The ground-state spin of spins 5/2 on a 9-site fragment of the face-centred cubic lattice

All 9 sites have spin s = 5/2. H = Σ J Sᵢ·Sⱼ over 16 bonds:
J = 1 on 1–3, 1–5, 1–6, 2–4, 2–5, 2–7, 3–5, 3–8, 4–5, 4–9, 5–6, 5–7, 5–8, 5–9, 6–8, 7–9
Without diagonalizing, which total spin from 1/2 to 45/2 has the least energy E(S)? M is the total Sᶻ.

Bounds are rounded outwards (lower ones down, upper ones up). Differences and the percentage come from the printed bounds.

Lieb–Mattis fails on the loop 1–3–5–1, with its 3 antiferromagnetic bonds. A best collinear state turns 3, 4, 6, 7 down and frustrates 1–5, 2–5, 5–8, 5–9, for an energy −100 + 2×25 = −50 and |M| = 5/2.

S(A) sums the spins on the sites A, and a ⊗ b → c gives the sizes of two spins and of their sum. In a coupled state Sᵢ acts as gᵢS(A) (projection theorem), with g = 1 at first. Joining A to B adds the energy K times the product S(A)·S(B), where K = Σ J gᵢgⱼ over the bonds between them:
  Align S(1,8) to 5: g = 1/2.
  Align S(2,9) to 5: g = 1/2.
  Align S(3,6) to 5: g = 1/2.
  Align S(4,7) to 5: g = 1/2.
  S(1,8) with S(3,6), 5 ⊗ 5 → 2: product (6 − 30 − 30)/2 = −27, K = 4×1×(1/2)×(1/2) = 1, energy −27; g scales by 1/2 and 1/2.
  S(2,9) with S(4,7), 5 ⊗ 5 → 2: product (6 − 30 − 30)/2 = −27, K = 4×1×(1/2)×(1/2) = 1, energy −27; g scales by 1/2 and 1/2.
  S(1,3,6,8) with S(2,4,7,9), 2 ⊗ 2 → 4: product (20 − 6 − 6)/2 = 4, K = 0, energy 0; g scales by 1/2 and 1/2.
  S(1,2,3,4,6,7,8,9) with S₅, 4 ⊗ 5/2 → 3/2: product (3.75 − 20 − 8.75)/2 = −12.5, K = 8×1×(1/8) = 1, energy −12.5.
So min E ≤ −2×27 − 12.5 = −66.5, with S = 3/2. DMRG finds nothing lower, which leaves E(3/2) ≤ −66.5. Any sector with a lower bound above that is out.

Split H − 4M into solvable pieces and their symmetry images, whose minima add up to a lower bound. M′ is a piece's own M:
  0.25 S(1,3,5)² − 0.5M′ is least at spin 1/2: 0.25×0.75 − 0.5×(1/2) = −0.0625 [8 images]
  0.5 S(1,8)·S(3,6) − 3M′ is least at 5 ⊗ 5 → 5: 0.5×(−15) − 3×5 = −22.5; likewise S(2,9)·S(4,7)
Bonds in several pieces get their full J: 2×0.5 = 1 on 1–3, 1–5 (and bonds equivalent by symmetry). The pieces' fields total 3 + 2×0.5 = 4 on 1, 2, 3, 4, 6, 7, 8, 9; 8×0.5 = 4 on 5. Subtract the squares' s(s+1) terms, 52.5. The sum is −8×0.0625 − 2×22.5 − 52.5 = −98, so at M = S, E(S) ≥ −98 + 4S. That reaches −66.5 at S ≈ 7.88, and excludes S ≥ 17/2.

A moment bound minimizes ⟨H⟩ requiring only ⟨O†O⟩ ≥ 0 for spin polynomials O of a given degree (at degree 3, scalars and vectors on connected sites), and that S² acts as S(S+1) in the moments used. Optimality adds two facts about a sector's lowest state: ⟨[H, Sᵢ·Sⱼ×Sₖ]⟩ = 0, and ⟨[O, [H, O]]⟩ ≥ 0 for O = Σ c Sᵢ·Sⱼ. Certified bounds on E(S) (costs are for S = 3/2), with a dash where one wasn't run:
S | multiplets | degree 1 (4 moments, <0.1 s) ≥ | degree 2 (36, <0.1 s) ≥ | + optimality (36, <0.1 s) ≥ | + degree 3 (137, 0.4 s) ≥ | trial ≤
1/2 | 26,775 | −77.656 | −66.259 | −66.259 | −66.259 | −65.999
3/2 | 50,904 | −78.490 | −66.530 | −66.530 | −66.501 | −66.500
5/2 | 70,146 | −78.751 | −66.285 | −66.285 | −66.251 | −65.999
7/2 | 83,000 | −78.495 | −65.538 | – | – | –
9/2 | 88,900 | −77.734 | −64.290 | – | – | –
11/2 | 88,200 | −76.469 | −62.541 | – | – | –
13/2 | 82,005 | −74.702 | −60.292 | – | – | –
15/2 | 71,904 | −72.435 | −57.542 | – | – | –
At S = 1/2 the degree 3 minimization didn't converge, so the previous column's bound is repeated.
The spins not listed are already excluded.

Degree 1 removes none; degree 2 removes S = 1/2 and 5/2 to 15/2. E(3/2) is enclosed to 0.001 (0.0015% of 66.5). So the ground state has S = 3/2, and not the collinear 5/2. The lowest level of another spin lies between −66.259 + 66.5 = 0.241 and −65.999 + 66.501 = 0.502 higher. In H − hM, no higher spin crosses before h = −66.251 + 66.5 = 0.249.

Uncertified mean ⟨Sᶻᵢ⟩ at M = S = 3/2 in the last relaxation (trial state in brackets): 0.38 (0.38) on {1,2,3,4,6,7,8,9}, −1.50 (−1.50) on {5}. Over all sites they add up to M, apart from rounding.